Local energies for a lattice exciton on a star with six arms

The bonds ⟨ij⟩ are 1–2, 1–3, 1–4, 1–5, 1–6, 1–7. An electron hops with amplitude −t and a hole with −t′. They have energy U on the same site and V on bonded sites. Enclose the lowest eigenvalue E₀ for
  (a) t = 3; t′ = 4; U = −4; V = 0
  (b) t = 2; t′ = 2; U = −4; V = −1
  (c) t = 1; t′ = 4; U = −2; V = 0

Bounds are rounded outwards (lower ones down, upper ones up). Percentages come from the rounded numbers as printed.

(a) Let ψ depend on the particles' sites, in the order named. No off-diagonal element is positive, so by Perron–Frobenius some ground state is nonnegative and has every symmetry. Up to the site permutations (2 3 4 5 6 7) and (2 3), the amplitudes (with their weights) are ψ₁ on [1,1] (1), ψ₂ on [1,2] (6), ψ₃ on [2,1] (6), ψ₄ on [2,2] (6), ψ₅ on [2,3] (30). The weight w counts the configurations that share an amplitude. H is symmetric for the squared norm Σ wψ², and ⟨H⟩ = Σ wψ(Hψ)/Σ wψ². On the amplitudes, H acts as
  (Hψ)₁ = −4ψ₁ − 24ψ₂ − 18ψ₃
  (Hψ)₂ = −4ψ₁ − 3ψ₄ − 15ψ₅
  (Hψ)₃ = −3ψ₁ − 4ψ₄ − 20ψ₅
  (Hψ)₄ = −3ψ₂ − 4ψ₃ − 4ψ₄
  (Hψ)₅ = −3ψ₂ − 4ψ₃
The row sums are −46, −22, −27, −11, −7, so E₀ ≥ −46 (Gershgorin).

For any positive ψ, the lowest level is a weighted average of the entry-by-entry ratios Hψ/ψ, as the overlap of ψ with that nonnegative ground state shows. So the least ratio is a lower bound (Barta), while ⟨H⟩ is an upper bound. ψ = (5, 2, 2, 1, 1) gives Hψ = (−104, −38, −39, −18, −14), with ratios −20.8, −19, −19.5, −18, −14. The least gives E₀ ≥ −104/5 = −20.8, and ⟨H⟩ = (−520 − 456 − 468 − 108 − 420)/(25 + 24 + 24 + 6 + 30) = −1972/109 ≤ −18.0917.

ψ = (14, 5, 5, 3, 2) gives Hψ = (−266, −95, −94, −47, −35), with ratios of about −19, −19, −18.8, −15.67, −17.5. The least gives E₀ ≥ −19, and ⟨H⟩ = (−3724 − 2850 − 2820 − 846 − 2100)/(196 + 150 + 150 + 54 + 120) = −1234/67 ≤ −18.4179.

ψ = (77, 27, 26, 13, 10) gives Hψ = (−1424, −497, −483, −237, −185), with ratios of about −18.49, −18.41, −18.58, −18.23, −18.5. The least gives E₀ ≥ −483/26 ≥ −18.5770, and ⟨H⟩ = (−109648 − 80514 − 75348 − 18486 − 55500)/(5929 + 4374 + 4056 + 1014 + 3000) ≤ −18.4779.

Hence −18.5770 ≤ E₀ ≤ −18.4779, a gap of 0.68% of the trial energy's depth below the best unsymmetrized configuration (at −4). Numerically (uncertified) E₀ ≈ −18.4784, so the lower bound has over 99% of the slack.

(b) Now
  (Hψ)₁ = −4ψ₁ − 12ψ₂ − 12ψ₃
  (Hψ)₂ = −2ψ₁ − ψ₂ − 2ψ₄ − 10ψ₅
  (Hψ)₃ = −2ψ₁ − ψ₃ − 2ψ₄ − 10ψ₅
  (Hψ)₄ = −2ψ₂ − 2ψ₃ − 4ψ₄
  (Hψ)₅ = −2ψ₂ − 2ψ₃
The row sums are −28, −15, −15, −8, −4, so E₀ ≥ −28.

ψ = (6, 2, 2, 1, 1) gives Hψ = (−72, −26, −26, −12, −8), with ratios −12, −13, −13, −12, −8. The least gives E₀ ≥ −13, and ⟨H⟩ = (−432 − 312 − 312 − 72 − 240)/(36 + 24 + 24 + 6 + 30) = −57/5 = −11.4.

ψ = (9, 3, 3, 2, 1) gives Hψ = (−108, −35, −35, −20, −12), with ratios of about −12, −11.67, −11.67, −10, −12. The least gives E₀ ≥ −12, and ⟨H⟩ = (−972 − 630 − 630 − 240 − 360)/(81 + 54 + 54 + 24 + 30) = −944/81 ≤ −11.6543.

ψ = (90, 29, 29, 15, 10) gives Hψ = (−1056, −339, −339, −176, −116), with ratios of about −11.73, −11.69, −11.69, −11.73, −11.6. The least gives E₀ ≥ −176/15 ≥ −11.7334, and ⟨H⟩ = (−95040 − 58986 − 58986 − 15840 − 34800)/(8100 + 5046 + 5046 + 1350 + 3000) ≤ −11.6960.

Hence −11.7334 ≤ E₀ ≤ −11.6960, a gap of 0.49% of the trial energy's depth below the best unsymmetrized configuration (at −4). Numerically E₀ ≈ −11.6962, so the lower bound has over 99% of the slack.

(c) Now
  (Hψ)₁ = −2ψ₁ − 24ψ₂ − 6ψ₃
  (Hψ)₂ = −4ψ₁ − ψ₄ − 5ψ₅
  (Hψ)₃ = −ψ₁ − 4ψ₄ − 20ψ₅
  (Hψ)₄ = −ψ₂ − 4ψ₃ − 2ψ₄
  (Hψ)₅ = −ψ₂ − 4ψ₃
The row sums are −32, −10, −25, −7, −5, so E₀ ≥ −32.

ψ = (5, 2, 2, 1, 1) gives Hψ = (−70, −26, −29, −12, −10), with ratios −14, −13, −14.5, −12, −10. The least gives E₀ ≥ −29/2 = −14.5, and ⟨H⟩ = (−350 − 312 − 348 − 72 − 300)/(25 + 24 + 24 + 6 + 30) = −1382/109 ≤ −12.6788.

ψ = (13, 5, 5, 3, 2) gives Hψ = (−176, −65, −65, −31, −25), with ratios of about −13.54, −13, −13, −10.33, −12.5. The least gives E₀ ≥ −176/13 ≥ −13.5385, and ⟨H⟩ = (−2288 − 1950 − 1950 − 558 − 1500)/(169 + 150 + 150 + 54 + 120) = −8246/643 ≤ −12.8242.

ψ = (75, 28, 25, 12, 10) gives Hψ = (−972, −362, −323, −152, −128), with ratios of about −12.96, −12.93, −12.92, −12.67, −12.8. The least gives E₀ ≥ −12.96, and ⟨H⟩ = (−72900 − 60816 − 48450 − 10944 − 38400)/(5625 + 4704 + 3750 + 864 + 3000) ≤ −12.9025.

Hence −12.96 ≤ E₀ ≤ −12.9025, a gap of 0.53% of the trial energy's depth below the best unsymmetrized configuration (at −2). Numerically E₀ ≈ −12.9032, so the lower bound has 99% of the slack.